Bounds on the lowest ²B₂ and ⁴B₂ levels of Be₃⁹⁺ (isosceles triangle with apex angle 90°, R = 0.8 bohr)

Three electrons move in the continuum around fixed nuclei: Be(1) and Be(3) are each a distance R from Be(2), at an angle of 90°, where R = 0.8. In atomic units Ĥ = h₁ + h₂ + h₃ + 1/r₁₂ + 1/r₁₃ + 1/r₂₃, with h = −∇²/2 − 4/r_Be(1) − 4/r_Be(2) − 4/r_Be(3). Energies omit the nuclear repulsion, 2·16/0.8 + 16/1.1314 ≈ 54.142. The point group is C2v, with Be(1) at (0, 0.57, −0.19), Be(2) at (0, 0, 0.38) and Be(3) at (0, −0.57, −0.19). In each of the sectors ²B₂ (transforming like y) and ⁴B₂, the levels are E₀ ≤ E₁ ≤ …, with each multiplet counted once. Enclose E₀.

Bounds are rounded outwards (lower ones and ρ down, upper ones up). Percentage gaps come from the printed numbers.

The simplest bound unites the centres. With the hydrogen-like g_A = −∇²/2 − 12/r_A, h = (1/3)g_Be(1) + (1/3)g_Be(2) + (1/3)g_Be(3), so dropping the repulsion and filling each g's shells gives at least −162 for doublets (1s² 2s) and −108 for quartets (1s 2s 2p). The states of h below −3.61 are counted by the eigenvalues above 1 of its Birman–Schwinger kernel. Expanding that in 1950 Sturmians, with a bound on the rest, shows that eigenvalue number 29 is at most 0.964, so there are only 28: 12×a₁ + 7×b₂ + 6×b₁ + 3×a₂. Gaussian orbitals |i⟩ approximate those, and 2×b₁ + 4×a₁ + 3×b₂ + a₂ more allow for correlation. Bounds on their residuals prove h ≥ Σ eᵢ|i⟩⟨i| − 3.61(1 − P), where P projects on all 38. These are the main ones used below, with their radius about the centre of charge, their mean inverse distance from each kind of centre (which shows where they sit) and their e:

orbital | √⟨r²⟩ | ⟨1/r_Be(1)⟩ | ⟨1/r_Be(2)⟩ | e
1a₁ | 0.530 | 1.76 | 3.04 | −19.138
1b₂ | 0.689 | 2.61 | 1.31 | −16.029
2a₁ | 0.660 | 2.02 | 2.69 | −14.923
1b₁ | 0.814 | 1.20 | 1.43 | −10.187
3a₁ | 0.89 | 1.41 | 1.27 | −9.251
2b₂ | 0.96 | 1.23 | 1.42 | −8.273
4a₁ | 1.1 | 1.06 | 1.07 | −8.031
1a₂ | 1.1 | 1.12 | 1.00 | −7.282

Without repulsion a configuration has its bare energy, the sum of its e. Bazley's projection restores part of the repulsion: by Cauchy–Schwarz, 1/r₁₂ is at least the operator that is (Q r₁₂ Q)⁻¹ on a set Q of orbital pairs and 0 elsewhere. One use of it is to split Ĥ into pairs, as half the sum of hᵢ + hⱼ + 2/rᵢⱼ. Each term is then above −32.933 (³B₂) as a triplet and −34.864 (¹A₁) as a singlet. That gives (3/4)(−32.933 − 34.864) ≥ −50.848 for doublets, which have on average 3/2 pairs of each kind, and (3/2)(−32.933) ≥ −49.400 for quartets, whose three pairs are all triplets. With the three projected repulsions kept together, a state with an electron outside P is only known to lie above the other two electrons' bound plus that electron's −3.61. That is a ceiling on the bounds, at −36.487 − 3.61 = −40.097 for doublets and −34.036 − 3.61 = −37.646 for quartets. With all pairs in Q, the sectors with the lowest bounds are:

sector | lowest configuration | bare | configurations | E₀ ≥
²B₂ | (1a₁)² 1b₂ | −19.138 − 19.138 − 16.029 = −54.305 | 4714 | −49.965
²A₁ | (1a₁)² 2a₁ | −19.138 − 19.138 − 14.923 = −53.199 | 4880 | −48.666
²B₁ | (1a₁)² 1b₁ | −19.138 − 19.138 − 10.187 = −48.463 | 4424 | −44.300
²A₂ | (1a₁)² 1a₂ | −19.138 − 19.138 − 7.282 = −45.558 | 4260 | −41.957
⁴B₂ | 1a₁ 1b₂ 2a₁ | −19.138 − 16.029 − 14.923 = −50.090 | 2172 | −46.683
⁴A₂ | 1a₁ 1b₂ 1b₁ | −19.138 − 16.029 − 10.187 = −45.354 | 2056 | −41.988
⁴B₁ | 1a₁ 2a₁ 1b₁ | −19.138 − 14.923 − 10.187 = −44.248 | 2064 | −40.754
⁴A₁ | 1a₁ 1b₂ 2b₂ | −19.138 − 16.029 − 8.273 = −43.440 | 2144 | −40.291

The next bare energies in ²B₂ are 1a₁ 1b₂ 2a₁ at −50.090, (1a₁)² 2b₂ at −46.549 and 1b₂ (2a₁)² at −45.875. The next bare energies in ⁴B₂ are 1a₁ 1b₂ 3a₁ at −44.418, 1a₁ 1b₂ 4a₁ at −43.198 and 1a₁ 2a₁ 2b₂ at −42.334. With Q limited to pairs of the lowest orbitals (44 s in all), the ceiling and the first two levels' bounds are:

orbitals | ²B₂ ceiling | E₀ ≥ | E₁ ≥ | ⁴B₂ ceiling | E₀ ≥ | E₁ ≥
2 | −40.333 | −50.456 | −49.056 | −37.742 | −49.056 | −43.384
3 | −40.254 | −50.323 | −46.142 | −37.730 | −46.942 | −43.372
4 | −40.247 | −50.316 | −46.142 | −37.730 | −46.942 | −43.372
6 | −40.226 | −50.245 | −46.054 | −37.699 | −46.884 | −42.121
9 | −40.201 | −50.204 | −46.004 | −37.695 | −46.855 | −41.351
13 | −40.188 | −50.161 | −45.949 | −37.684 | −46.815 | −41.300
28 | −40.172 | −50.120 | −45.885 | −37.673 | −46.781 | −41.225
33 | −40.138 | −50.054 | −45.784 | −37.659 | −46.729 | −41.150
38 | −40.097 | −49.965 | −45.665 | −37.646 | −46.683 | −41.109

For a normalized ψ of K symmetrized correlated Gaussians, λ = ⟨Ĥ⟩ is an upper bound and r = (Ĥ − λ)ψ is the residual. If λ < ρ ≤ E₁, then (Ĥ − E₀)(Ĥ − ρ) ≥ 0, which gives Temple's E₀ ≥ λ − ‖r‖²/(ρ − λ). Even with half its kinetic energy, h is certified to stay above −29. So with T the electrons' kinetic energy and any s > 0, Ĥ + c ≥ (T + s)/2 for c = 87 + s/2. Dividing the product by Ĥ + c discounts the residual's short wavelengths, and gives the weighted bound E₀ ≥ λ − μ(ρ + c)/(ρ − λ) for a certified μ ≥ 2⟨r|(T + s)⁻¹|r⟩. Both norms are rounded up far enough to cover the rounding of λ.

²B₂ has ρ = −45.67, s = 20 and c = 97:

K | λ | ‖r‖² | μ | Temple's bound | weighted bound | seconds
2 | −47.398 | 188 | 2.31 | −156.2 | −116.017 | 0.3
4 | −48.809 | 195 | 1.38 | −111.0 | −71.376 | 0.6
8 | −49.358 | 150 | 0.624 | −90.1 | −58.043 | 1.2
16 | −49.640 | 114 | 0.285 | −78.4 | −53.325 | 3.1
32 | −49.744 | 73.8 | 0.0981 | −67.9 | −50.981 | 6.8
64 | −49.782 | 39.9 | 0.0290 | −59.49 | −50.145 | 23
128 | −49.7928 | 19.9 | 0.00657 | −54.62 | −49.8746 | 88

In the last row ρ − λ = 4.1228, so the weighted bound subtracts 0.00657·51.33/4.1228 ≤ 0.0818.

⁴B₂ has ρ = −41.11, s = 20 and c = 97:

K | λ | ‖r‖² | μ | Temple's bound | weighted bound | seconds
2 | −45.065 | 245 | 2.13 | −107.1 | −75.166 | 0.2
4 | −46.154 | 183 | 0.727 | −82.5 | −54.210 | 0.5
8 | −46.433 | 127 | 0.251 | −70.3 | −49.069 | 1.0
16 | −46.567 | 77.1 | 0.0964 | −60.7 | −47.555 | 2.5
32 | −46.608 | 44.9 | 0.0300 | −54.78 | −46.913 | 8.0
64 | −46.6191 | 27.6 | 0.00723 | −51.63 | −46.6925 | 25
128 | −46.6218 | 13.1 | 0.00186 | −49.00 | −46.6407 | 89

In the last row ρ − λ = 5.5118, so the weighted bound subtracts 0.00186·55.89/5.5118 ≤ 0.0189.

Here are the lower bounds together. In brackets is each one's gap to the best upper bound, relative to the ionization energy (the ion's ground energy, from a separate trial function, less this level's upper bound: −36.390 + 49.792 = 13.402 for ²B₂) and the mean electron repulsion (3.391 for ⁴B₂).

method | ²B₂ | ⁴B₂
united centres | −162 (837%) | −108 (1810%)
bare | −54.305 (34%) | −50.090 (102%)
pairs | −50.848 (7.9%) | −49.400 (82%)
Bazley, 38 orbitals | −49.965 (1.3%) | −46.683 (1.8%)
Temple | −54.62 (36%) | −49.00 (70%)
weighted | −49.8746 (0.61%) | −46.6407 (0.56%)
E₀ ∈ | [−49.8746, −49.7928] | [−46.6407, −46.6218]

⁴B₂ − ²B₂ is in [3.1521, 3.2528], and the first row whose bound on ⁴B₂ proves that order is "pairs". Adding at least 54.142 for the centres puts ²B₂ above 4.267, at least 28.267 above separated ground-state Be³⁺ + Be³⁺ + Be³⁺ (−8 − 8 − 8 = −24). Adding at least 54.142 for the centres puts ⁴B₂ above 7.501, at least 31.501 above separated ground-state Be³⁺ + Be³⁺ + Be³⁺. The lowest doublet is ²B₂, as the same methods give ²A₁ ≥ −48.666, ²B₁ ≥ −44.300 and ²A₂ ≥ −41.957. The lowest quartet is ⁴B₂, as the same methods give ⁴A₂ ≥ −41.988, ⁴B₁ ≥ −40.754 and ⁴A₁ ≥ −40.291. The last trial functions have these means, which are not bounds (Σ runs over the electrons or their pairs, and equivalent centres are averaged):

state | kinetic energy | r₁₂ | Σ1/rᵢⱼ | Σ1/r_Be(1) | Σ1/r_Be(2)
²B₂ | 23.065 | 0.877 | 4.273 | 6.181 | 6.921
⁴B₂ | 28.486 | 0.994 | 3.391 | 6.349 | 6.926